Exactly solvable pieces for the mixed-spin (3/2, 5/2) Heisenberg model on a bond-depleted triangular lattice, J = (3/4, −1/3, 1)

Spins 3/2 (A sites) and 5/2 (B sites) sit on an infinite triangular lattice with 2/9 of its bonds removed. Its 2D cell has three sites (A, B1, B2), and B1(−1,1) is B1 shifted by (−1,1) cells. Each cell's seven bonds form three symmetry classes:
class 1, J₁ = 3/4: A–B1(−1,1), A–B2(1,0) (making three-site paths)
class 2, J₂ = −1/3: B1–B2 (making dimers)
class 3, J₃ = 1: A–B1, A–B1(0,1), A–B2, A–B2(0,1) (making one-dimensional strands)
H = Σ J Sᵢ·Sⱼ counts each bond once, with ħ = 1. Bound the ground-state energy per site, e.

Decimal bounds are rounded outwards (lower ones down, upper ones up). Gaps and percentages come from the printed numbers.

Let cₖ be the mean of ⟨S·S⟩ over class k. The classes have 2/3, 1/3 and 4/3 bonds per site, so e = (1/2)c₁ − (1/9)c₂ + (4/3)c₃. An operator inequality on a small piece, averaged over its symmetry copies, constrains c₁, c₂ and c₃ in any state. Minimizing e under such constraints gives a lower bound. A piece's sites are numbered as listed, and a sum of spins shares its letter with its quantum number.

Single bonds allow −21/4 ≤ c₁, c₃ ≤ 15/4 for spins 3/2 and 5/2 and −35/4 ≤ c₂ ≤ 25/4 for spins 5/2 and 5/2, so e ≥ −743/72, with the optimum c = (−21/4, 25/4, −21/4).

Stars.
(a) On the four-arm star {A, B1, B2, B1(0,1), B2(0,1)}, K = S₂+S₃+S₄+S₅ and T = S₁+K give S₁·K = (1/2)T(T+1) − (1/2)K(K+1) − 15/8, with minimum −33/2 at (K, T) = (10, 17/2) (next −15 at (9, 15/2), then −27/2 at (8, 13/2)). Its four bonds of class 3 give 4c₃ ≥ −33/2, which the last optimum's −21 violates.
(b) On the six-arm star {A, B1, B2, B1(0,1), B2(1,0), B2(0,1), B1(−1,1)}, K = S₂+…+S₇ and T = S₁+K give S₁·K = (1/2)T(T+1) − (1/2)K(K+1) − 15/8, with minimum −24 at (K, T) = (15, 27/2) (next −45/2 at (14, 25/2), then −21 at (13, 23/2)). Its bonds 1–5, 1–7 (class 1) and 1–2, 1–3, 1–4, 1–6 (class 3) give 2c₁ + 4c₃ ≥ −24, which the last optimum's −63/2 violates.
By c₂ ≤ 25/4, (a) and (b), e = (1/9)(−c₂) + (1/12)(4c₃) + (1/4)(2c₁ + 4c₃) ≥ −25/36 − 11/8 − 6 = −581/72, now at c = (−15/4, 25/4, −33/8).

Simplices gain nothing, as c = (−15/4, 25/4, −33/8) still satisfies the one inequality kept for these pieces: c₂ + 2c₃ ≥ −41/4, from equal weights on the triangle {A, B1, B2}.

Complete multipartite pieces.
(c) On the square {A, A(1,0), B1(0,1), B2(1,0)} (opposite corners first), K = S₁+S₂, L = S₃+S₄ and T = K+L give K·L = (1/2)T(T+1) − (1/2)L(L+1) − (1/2)K(K+1), with minimum −18 at (K, L, T) = (3, 5, 2) (next −15 at (3, 4, 1) and (3, 5, 3)). Its bonds 1–4, 2–3 (class 1) and 1–3, 2–4 (class 3) give 2c₁ + 2c₃ ≥ −18, which the last optimum's −63/4 satisfies.
They gain nothing, as c = (−15/4, 25/4, −33/8) still satisfies both inequalities kept for these pieces. The other is 4c₃ ≥ −18, from equal weights on the square {A, A(0,1), B1(0,1), B2(0,1)} (opposite corners first).

Pieces with weighted inner bonds gain nothing, as c = (−15/4, 25/4, −33/8) still satisfies all 92 inequalities kept for these pieces, which aren't listed here.

Trial states give upper bounds.
Put B1 and B2 down and A up in every cell. Then 2 of 2, 0 of 1 and 4 of 4 bonds are antiparallel, so c = (−15/4, 25/4, −15/4) and e ≤ −545/72 < −7.5694.
On each antiparallel bond, with i up and j down, now apply exp(−2iθ SˣᵢSʸⱼ), and write s = sin θ, u = cos θ. These gates commute, and a partner of spin S shortens a site's mean spin by u^(2S). Summing 2S over a site's partners gives m = 30 (A) and 9 (B1, B2). With g = uᵐ⁻¹, a gated bond's ⟨S·S⟩ is multiplied by gᵢgⱼ + s(gᵢ + gⱼ), and any other's by u^(2S) for each partner that its ends don't share:
  c₁ = −(15/4)u³⁷ − (15/4)su⁸ − (15/4)su²⁹
  c₂ = (25/4)u⁶
  c₃ = −(15/4)u³⁷ − (15/4)su⁸ − (15/4)su²⁹
At s = 0.05, c ≈ (−3.94675, 6.20324, −3.94675) and e ≤ −7.9249.

Each row keeps the pieces above it, except in the last column. Gaps run from the exact fractions above to the −7.9249 of the gated state, relative to its magnitude.
pieces added | inequalities kept for these pieces (the strongest for each left side) | e ≥ | gap | e ≥ from these and single bonds
single bonds | 6 | −10.3195 | 30% | −10.3195
stars | 11 | −8.0695 | 1.8% | −8.0695
simplices | 1 | −8.0695 | 1.8% | −10.3195
complete multipartite pieces | 2 | −8.0695 | 1.8% | −8.9445
pieces with weighted inner bonds | 92 | −8.0695 | 1.8% | −8.0695
The last column also rests on:
  6c₂ + 40c₃ ≥ −255/2, from weights 10 (1–2, 1–3, 1–4, 1–5) and 3 (2–3, 4–5) on the bow tie {A, B1, B2, B1(0,1), B2(0,1)}
  20c₁ + 6c₂ + 40c₃ ≥ −405/2, from weights 10 (1–2, 1–3, 1–4, 1–5, 1–6, 1–7) and 3 (4–5, 6–7) on the 7-site piece {A, B2(1,0), B1(−1,1), B1, B2, B1(0,1), B2(0,1)}
  for complete multipartite pieces, e = (1/9)(−c₂) + (1/4)(2c₁ + 2c₃) + (5/24)(4c₃) ≥ −25/36 − 9/2 − 15/4 = −161/18
  for pieces with weighted inner bonds, e = (14/45)(−c₂) + (1/120)(6c₂ + 40c₃) + (1/40)(20c₁ + 6c₂ + 40c₃) ≥ −35/18 − 17/16 − 81/16 = −581/72
Of the inequalities kept in all rows together, 99 aren't printed above, as no bound in the table needs them.

So −8.0695 ≤ e ≤ −7.9249. The gated state leaves slack 0.0468 in c₂ ≤ 25/4, 0.7130 in (a) and 0.3195 in (b). Multiplied by 1/9, 1/12 and 1/4, that is 4%, 41% and 55% of the gap of 0.1446. With e ≤ −7.9249, single bonds and the lettered inequalities force −4.618 ≤ c₁ ≤ −3.460; c₂ ≥ 4.949; −4.125 ≤ c₃ ≤ −3.691.

Varying J₁ alone also uses:
  2c₁ + 2c₃ ≥ −33/2, from equal weights on the four-arm star {A, B1, B2, B2(1,0), B1(−1,1)}
The bound is then a broken line:
J₁ | optimal c | e ≥
0 to 1 | (−15/4, 25/4, −33/8) | −223/36 − (5/2)J₁
1 to 2 | (−9/2, 25/4, −15/4) | −205/36 − 3J₁